Consistent marginals for the spin-5/2 XX chain with single-ion anisotropy

Each site n ∈ ℤ has a spin Sₙ of length 5/2 (ħ = 1), and

H = Σₙ [SˣₙSˣₙ₊₁ + SʸₙSʸₙ₊₁ + 0.5 (Sᶻₙ)²].

Bound the ground-state energy per site, e, by requiring a cluster's density matrix to look translation invariant.

Gaps and percentages come from the printed, rounded numbers.

On S₁S₂S₃, sharing each term equally among its copies gives

K = (1/2) (Sˣ₁Sˣ₂ + Sʸ₁Sʸ₂ + Sˣ₂Sˣ₃ + Sʸ₂Sʸ₃) + (1/6) [(Sᶻ₁)² + (Sᶻ₂)² + (Sᶻ₃)²],

whose translates add up to H. The lowest sectors of K begin at −6.25363 for total Sᶻ = ±½ (27 states), −5.938 for ±3/2 (25) and −5.303 for ±5/2 (21). So e ≥ −6.2537 (bounds are verified and rounded outwards). Averaged over translations, the true state has the same reduced density matrix (marginal) on S₁S₂ and S₂S₃, and minimizing ⟨K⟩ under that condition raises the bound to −6.2221. To see what matters, each row below requires one more operator to have the same mean on all its copies in the cluster. Each was picked for its gain and simplicity, from up to 13 tried at that step.

operator | copies' means in the previous optimal density matrix | e ≥ | part of the full gain so far
(Sᶻₙ)² | 0.81, 1.02, 0.81 | −6.2221 | 100%

The multipliers of these conditions add terms that cancel between translates. Rounded, they give the certificate

K′ = 0.5 (Sˣ₁Sˣ₂ + Sʸ₁Sʸ₂) + 0.5 (Sˣ₂Sˣ₃ + Sʸ₂Sʸ₃) + 0.5 (Sᶻ₂)².

The lowest sectors of K′ begin at −6.2232 for total Sᶻ = ±½, −6.005 for ±3/2 and −5.552 for ±5/2. So e ≥ −6.2232. The last row's −6.2221 uses the multipliers before rounding, in a separate certificate.

Matrix-product states of bond dimension χ give e ≤ −5.942 (χ = 2), −5.980 (χ = 4), −5.985 (χ = 8) and −5.986 (χ = 16 to 32). The best product state found has −5.679, so the correlation energy is about 0.307. The table's three lower bounds impose no condition, equal means for the terms of H, and equal marginals. The gap from the third to −5.986 is given relative to the correlation energy.

cluster | states | no condition | terms of H | marginals | gap | time
S₁S₂ | 36 | −6.626 | −6.626 | −6.626 | 208% | 0.4 s
S₁S₂S₃ | 216 | −6.2537 | −6.2221 | −6.2221 | 77% | 0.2 s
S₁…S₄ | 1296 | −6.189 | −6.133 | −6.133 | 48% | 4 s

Hence −6.133 ≤ e ≤ −5.986. The lower bound comes from the marginals on S₁…S₄, by a separate certificate that is not printed. On S₁…S₄, operators outside H add nothing to the digits of −6.133.

uncertified mean | optimum on 3 spins | on 4 | trial state
SˣₙSˣₙ₊₁ + SʸₙSʸₙ₊₁ | −6.677 | −6.595 | −6.469
(Sᶻₙ)² | 0.910 | 0.925 | 0.964

The optimum has entropy 1.00 bits on S₁S₂S₃ but 2.03 on S₁S₂, a drop that no translation-invariant state can have. On S₁…S₄ the drop is 2.0 bits.

With coefficient g on O = (Sᶻₙ)², equal marginals within S₁S₂S₃ and freshly optimized trial states with χ ≤ 16 give:

g | e ≥ | e ≤ | product state | gap | ⟨O⟩ at the optimum | in the trial state
0.25 | −6.460 | −6.237 | −5.952 | 78% | 0.992 | 1.051
0.5 | −6.2221 | −5.986 | −5.679 | 77% | 0.910 | 0.964
0.75 | −6.004 | −5.754 | −5.428 | 77% | 0.844 | 0.893
1 | −5.800 | −5.538 | −5.193 | 76% | 0.788 | 0.833
1.5 | −5.428 | −5.147 | −4.767 | 74% | 0.701 | 0.738